Two-electron density-matrix bounds for quartet FNiO, (13e, 9o)

The model geometry, chosen for the quartet, is linear, with these bond lengths in Å: Ni–O 1.61; Ni–F 1.73. H is the Coulomb Hamiltonian of 13 electrons in the 9 natural orbitals of a ⁴A₂ CASSCF/cc-pVDZ solution, with 16 inner orbitals (10 a₁, 3 b₁, 3 b₂) kept full. This finite model is defined by its integrals in double precision, and its lower bounds say nothing about the continuum.

Orbitals (C2v labels; main atomic weights; outer means beyond the valence shells):
1 (a₁), 2 (a₂): Ni 3dδ
3 (a₁): σ(Ni–O); O 2p 81%, Ni 3d 17%
4 (b₁), 5 (b₂): π(Ni–O); O 2p 54%, Ni 3d 45%
6 (b₁), 7 (b₂): π*(Ni–O); Ni 3d 53%, O 2p 45%
8 (a₁): σ*(Ni–O); Ni 3d 75%, O 2p 15%
9 (a₁): partly outer σ

The determinant Φ with occupations |222221110⟩ and unpaired spins up lies at −1681.0471 hartree. E is H's lowest quartet eigenvalue, in millihartree (mEh) from there, and −E will be called the correlation energy. How closely does each positivity condition bound E, and what does it forbid?

Energy bounds are rounded outwards (lower ones down, upper ones up). The gaps and percentages that follow come from the printed numbers, and are rounded down where marked ≥.

⟨H⟩ is linear in the one- and two-electron density matrices (the moments), so its minimum under conditions that every state obeys is a lower bound, here certified in interval arithmetic. The minimizing moments are called the optimum. With annihilators a, occupations n = a†a and their total N, ⟨B†B⟩ ≥ 0 for any linear combination B of monomials aa (D), a†a† (Q) or a†a (G). For aaa (T1) or a†aa (T2), the three-electron terms cancel in ⟨B†B + BB†⟩ ≥ 0. With S_z = S = 3/2, the sum rules are ⟨X(N↑ − 8)⟩ = ⟨X(N↓ − 5)⟩ = ⟨XS₊⟩ = 0 for X = 1 or a†a. They fix 28 ↑↑, 40 ↑↓ and 10 ↓↓ electron pairs, and 0, 4 and 6 hole pairs. The 1,279 distinct moments fill blocks of these sizes.
operators | A₁ | A₂ | B₁ | B₂
D, Q, ΔS_z = 0 | 25 | 16 | 20 | 20
D, Q, ΔS_z = ±1 | 8 | 8 | 10 | 10
G, ΔS_z = 0 | 50 | 32 | 40 | 40
G, ΔS_z = ±1 | 25 | 16 | 20 | 20
T1, ΔS_z = ±1/2 | 80 | 80 | 82 | 82
T1, ΔS_z = ±3/2 | 16 | 24 | 22 | 22
T2, ΔS_z = ±1/2 | 276 | 249 | 264 | 264
T2, ΔS_z = ±3/2 | 80 | 80 | 82 | 82

H couples Φ by V = 220 mEh to a function with occupations |222112210⟩ that lies Δ = 347 above it, so those two alone reach about Δ/2 − √(V² + Δ²/4) = −107. Full CI (264 ⁴A₂ functions) gives a state Ψ with the leading weights |222221110⟩ 0.761, |222112210⟩ 0.10, |221211220⟩ 0.020, |221122120⟩ 0.020, |122211220⟩ 0.015, |212121220⟩ 0.015 and occupations 1.965, 1.965, 1.922, 1.829, 1.829, 1.175, 1.175, 1.121, 0.019. Ψ proves E ≤ −170.272 and is numerically exact, so a lower bound's gap to that is its own slack. Among cheaper upper bounds, CISD (75 functions) gives −155.2, CISDT (197 functions) gives −166.4 and CISDTQ (258 functions) gives −170.271, with excitations counted by orbital occupations.

In the ladder, Pauli caps each spin orbital at one electron. An eigenvalue is the least value of a condition's mean square over B with coefficients of norm 1, and the last column has those below −10⁻⁵ of the next two conditions, at each optimum.
conditions | E ≥ | gap | gap over −E | seconds | eigenvalues
D | −17608 | 17437.728 | 10241% | 0.8 | Q −5.4, G −26
D+Pauli | −14544 | 14373.728 | 8442% | 1.1 | Q −1.0, G −9.7
DQ | −916 | 745.728 | 438% | 1.0 | G −1.2, T1 −0.48
DG | −202.0 | 31.728 | 19% | 1.5 | Q −0.18, T1 −0.18
DQG | −181.22 | 10.948 | 6.4% | 1.6 | T1 −0.028, T2 −0.055
DQG+T1 | −175.75 | 5.478 | 3.2% | 3.0 | T2 −0.0079
DQG+T2 | −170.838 | 0.566 | 0.33% | 21 | T1 −0.00057
DQG+T1+T2 | −170.826 | 0.554 | 0.33% | 33 | –

D alone lets orbital 3 [σ(Ni–O)] hold 5.04 electrons, and Pauli closes 18% of the D gap.

The D+Pauli optimum violates Q, for example on orbitals 6, 7 [π*(Ni–O)]. For B = a†₆↑a†₇↑, B†B = (1−n₆↑)(1−n₇↑) = 1 − n₆↑ − n₇↑ + n₆↑n₇↑ has the rounded mean 0.000 in Ψ, but −1.000 in that optimum. In all, Q closes 95% of the D+Pauli gap. Imposing this inequality alone gains next to nothing. All of Q on these 2 orbitals gives E ≥ −14525, or 0.1% of the gain from Q.

The DQ optimum violates G, for example on orbitals 5 [π(Ni–O)], 7 [π*(Ni–O)] and 9 [partly outer σ]. Take B₁ = a†₅↓a₉↓ and B₂ = a†₇↓a₉↓.
rounded mean of | Ψ | DQ
B₁†B₁ = (1−n₅↓)n₉↓ = n₉↓ − n₅↓n₉↓ | 0.003 | 0.192
B₂†B₂ = (1−n₇↓)n₉↓ = n₉↓ − n₇↓n₉↓ | 0.005 | 0.083
B₁†B₂ = −n₉↓a†₇↓a₅↓ | 0.000 | 0.218
In the last column the cross term's size exceeds the Cauchy–Schwarz limit √(0.192×0.083) = 0.126. For B = B₁ − B₂, ⟨B†B⟩ = 0.192 + 0.083 − 2×0.218 = −0.161, against 0.008 in Ψ. In all, G closes 99% of the DQ gap. Imposing this 2×2 block alone gains next to nothing. All of G on these 3 orbitals gains next to nothing.

The DG optimum violates Q, for example on orbitals 1, 2 [Ni 3dδ]. For B = a†₁↓a†₂↓, B†B = (1−n₁↓)(1−n₂↓) = 1 − n₁↓ − n₂↓ + n₁↓n₂↓ has the mean 0.004 in Ψ, but −0.103 in that optimum. In all, Q closes 65% of the DG gap. Imposing this inequality alone gives E ≥ −195.6, or 31% of the gain from Q. All of Q on these 2 orbitals gives E ≥ −194.6, or 36% of that gain.

The DQG optimum violates T1, for example on orbitals 2 [Ni 3dδ], 4, 5 [π(Ni–O)], 6, 7 [π*(Ni–O)] and 8 [σ*(Ni–O)]. Take B₁ = a₅↓a₄↓a₂↓, B₂ = a₈↓a₆↓a₄↓ and B₃ = a₈↓a₇↓a₅↓ (braces are anticommutators).
rounded mean of | Ψ | DQG
{B₁†, B₁} = n₂↓n₄↓n₅↓ + (1−n₂↓)(1−n₄↓)(1−n₅↓) = 1 − n₂↓ − n₄↓ − n₅↓ + n₂↓n₄↓ + n₂↓n₅↓ + n₄↓n₅↓ | 0.769 | 0.773
{B₂†, B₂} = n₄↓n₆↓n₈↓ + (1−n₄↓)(1−n₆↓)(1−n₈↓) | 0.017 | 0.016
{B₃†, B₃} = n₅↓n₇↓n₈↓ + (1−n₅↓)(1−n₇↓)(1−n₈↓) | 0.017 | 0.016
{B₁†, B₂} = −[n₄↓ + (1−n₄↓)]a†₂↓a†₅↓a₈↓a₆↓ = −a†₂↓a†₅↓a₈↓a₆↓ | −0.108 | −0.118
{B₁†, B₃} = [n₅↓ + (1−n₅↓)]a†₂↓a†₄↓a₈↓a₇↓ = a†₂↓a†₄↓a₈↓a₇↓ | −0.108 | −0.118
{B₂†, B₃} = [n₈↓ + (1−n₈↓)]a†₄↓a†₆↓a₇↓a₅↓ = a†₄↓a†₆↓a₇↓a₅↓ | 0.015 | 0.002
For B = B₁ + 3B₂ + 3B₃, the last column gives ⟨B†B + BB†⟩ = 0.773 + 9×0.016 + 9×0.016 − 6×0.118 − 6×0.118 + 18×0.002 = −0.319, against 0.049 in Ψ. In all, T1 closes 50% of the DQG gap. Imposing this 3×3 block alone gives E ≥ −180.91, or 5.7% of the gain from T1. All of T1 on these 6 orbitals gives E ≥ −180.79, or 7.9% of that gain.

The DQG optimum violates T2, for example on orbitals 1 [Ni 3dδ], 3 [σ(Ni–O)], 5 [π(Ni–O)] and 6 [π*(Ni–O)]. Take B₁ = a†₁↓a₆↓a₅↓ and B₂ = a†₃↓a₆↓a₅↓.
rounded mean of | Ψ | DQG
{B₁†, B₁} = (1−n₁↓)n₅↓n₆↓ + n₁↓(1−n₅↓)(1−n₆↓) = n₁↓ − n₁↓n₅↓ − n₁↓n₆↓ + n₅↓n₆↓ | 0.045 | 0.041
{B₂†, B₂} = (1−n₃↓)n₅↓n₆↓ + n₃↓(1−n₅↓)(1−n₆↓) | 0.043 | 0.030
{B₁†, B₂} = −[n₅↓n₆↓ − (1−n₅↓)(1−n₆↓)]a†₃↓a₁↓ = (1 − n₅↓ − n₆↓)a†₃↓a₁↓ | −0.035 | −0.046
In the last column the cross term's size exceeds the Cauchy–Schwarz limit √(0.041×0.030) = 0.035. For B = B₁ + B₂, ⟨B†B + BB†⟩ = 0.041 + 0.030 − 2×0.046 = −0.021, against 0.018 in Ψ. In all, T2 closes 95% of the DQG gap. Imposing this 2×2 block alone gives E ≥ −181.19, or 0.3% of the gain from T2. All of T2 on these 4 orbitals gives E ≥ −181.19, or 0.3% of that gain.

The DQG+T1 optimum violates T2, for example on orbitals 4, 5 [π(Ni–O)], 6, 7 [π*(Ni–O)] and 8 [σ*(Ni–O)]. Take B₁ = a†₈↑a₇↓a₆↓, B₂ = a†₈↑a₅↓a₄↓, B₃ = a†₈↑a₆↓a₅↓ and B₄ = a†₈↑a₇↓a₄↓.
rounded mean of | Ψ | DQG+T1
{B₁†, B₁} = n₆↓n₇↓(1−n₈↑) + (1−n₆↓)(1−n₇↓)n₈↑ = n₈↑ + n₆↓n₇↓ − n₆↓n₈↑ − n₇↓n₈↑ | 0.76797 | 0.76021
{B₂†, B₂} = n₄↓n₅↓(1−n₈↑) + (1−n₄↓)(1−n₅↓)n₈↑ | 0.11535 | 0.10719
{B₃†, B₃} = n₅↓n₆↓(1−n₈↑) + (1−n₅↓)(1−n₆↓)n₈↑ | 0.04081 | 0.04091
{B₄†, B₄} = n₄↓n₇↓(1−n₈↑) + (1−n₄↓)(1−n₇↓)n₈↑ | 0.04081 | 0.04091
{B₁†, B₂} = [(1−n₈↑) + n₈↑]a†₆↓a†₇↓a₅↓a₄↓ = a†₆↓a†₇↓a₅↓a₄↓ | 0.27236 | 0.26765
{B₁†, B₃} = −[n₆↓(1−n₈↑) − (1−n₆↓)n₈↑]a†₇↓a₅↓ = −(n₆↓ − n₈↑)a†₇↓a₅↓ | −0.02954 | −0.02773
{B₁†, B₄} = [n₇↓(1−n₈↑) − (1−n₇↓)n₈↑]a†₆↓a₄↓ = (n₇↓ − n₈↑)a†₆↓a₄↓ | −0.02954 | −0.02773
{B₂†, B₃} = −[n₅↓(1−n₈↑) − (1−n₅↓)n₈↑]a†₄↓a₆↓ = −(n₅↓ − n₈↑)a†₄↓a₆↓ | −0.03000 | −0.02901
{B₂†, B₄} = [n₄↓(1−n₈↑) − (1−n₄↓)n₈↑]a†₅↓a₇↓ = (n₄↓ − n₈↑)a†₅↓a₇↓ | −0.03000 | −0.02901
{B₃†, B₄} = [(1−n₈↑) + n₈↑]a†₅↓a†₆↓a₇↓a₄↓ = a†₅↓a†₆↓a₇↓a₄↓ | 0.00992 | 0.01471
For B = B₁ − 3B₂ − B₃ − B₄, the last column gives ⟨B†B + BB†⟩ = 0.76021 + 9×0.10719 + 0.04091 + 0.04091 − 6×0.26765 + 2×0.02773 + 2×0.02773 − 6×0.02901 − 6×0.02901 + 2×0.01471 = −0.00694, against 0.03158 in Ψ. In all, T2 closes 90% of the DQG+T1 gap. Imposing this 4×4 block alone gives E ≥ −175.73, or 0.4% of the gain from T2. All of T2 on these 5 orbitals gives E ≥ −175.73, or 0.4% of that gain.

The optima's moments, here and above, are uncertified. In this selection, n with no arrow counts both spins, and S is an orbital's spin.
rounded mean of | Ψ | DQG+T1+T2 | DQG+T1 | DQG | DQ
n₁, n₂ | 1.965 | 1.962 | 1.949 | 1.920 | 1.718
n₃ | 1.922 | 1.920 | 1.911 | 1.914 | 1.394
n₄, n₅ | 1.829 | 1.829 | 1.838 | 1.836 | 1.605
n₆, n₇ | 1.175 | 1.175 | 1.176 | 1.193 | 1.426
n₈ | 1.121 | 1.128 | 1.136 | 1.161 | 1.216
n₉ | 0.019 | 0.020 | 0.027 | 0.028 | 0.892
a†₉↑a†₉↓a₃↓a₃↑ | −0.057 | −0.058 | −0.062 | −0.073 | −0.117
a†₉↑a†₉↓a₄↓a₄↑ | −0.008 | −0.008 | −0.012 | −0.011 | −0.053
a†₉↑a†₉↓a₁↓a₁↑ | −0.006 | −0.006 | −0.011 | −0.010 | −0.007
S₆·S₇ | 0.192 | 0.192 | 0.190 | 0.187 | 0.122
S₆·S₈ | 0.192 | 0.190 | 0.188 | 0.184 | 0.043

So −170.826 ≤ E ≤ −170.272. CISD provably holds at least 155.2/181.22 ≥ 85.6% of the correlation energy by DQG, and 155.2/170.826 ≥ 90.8% by DQG+T1+T2.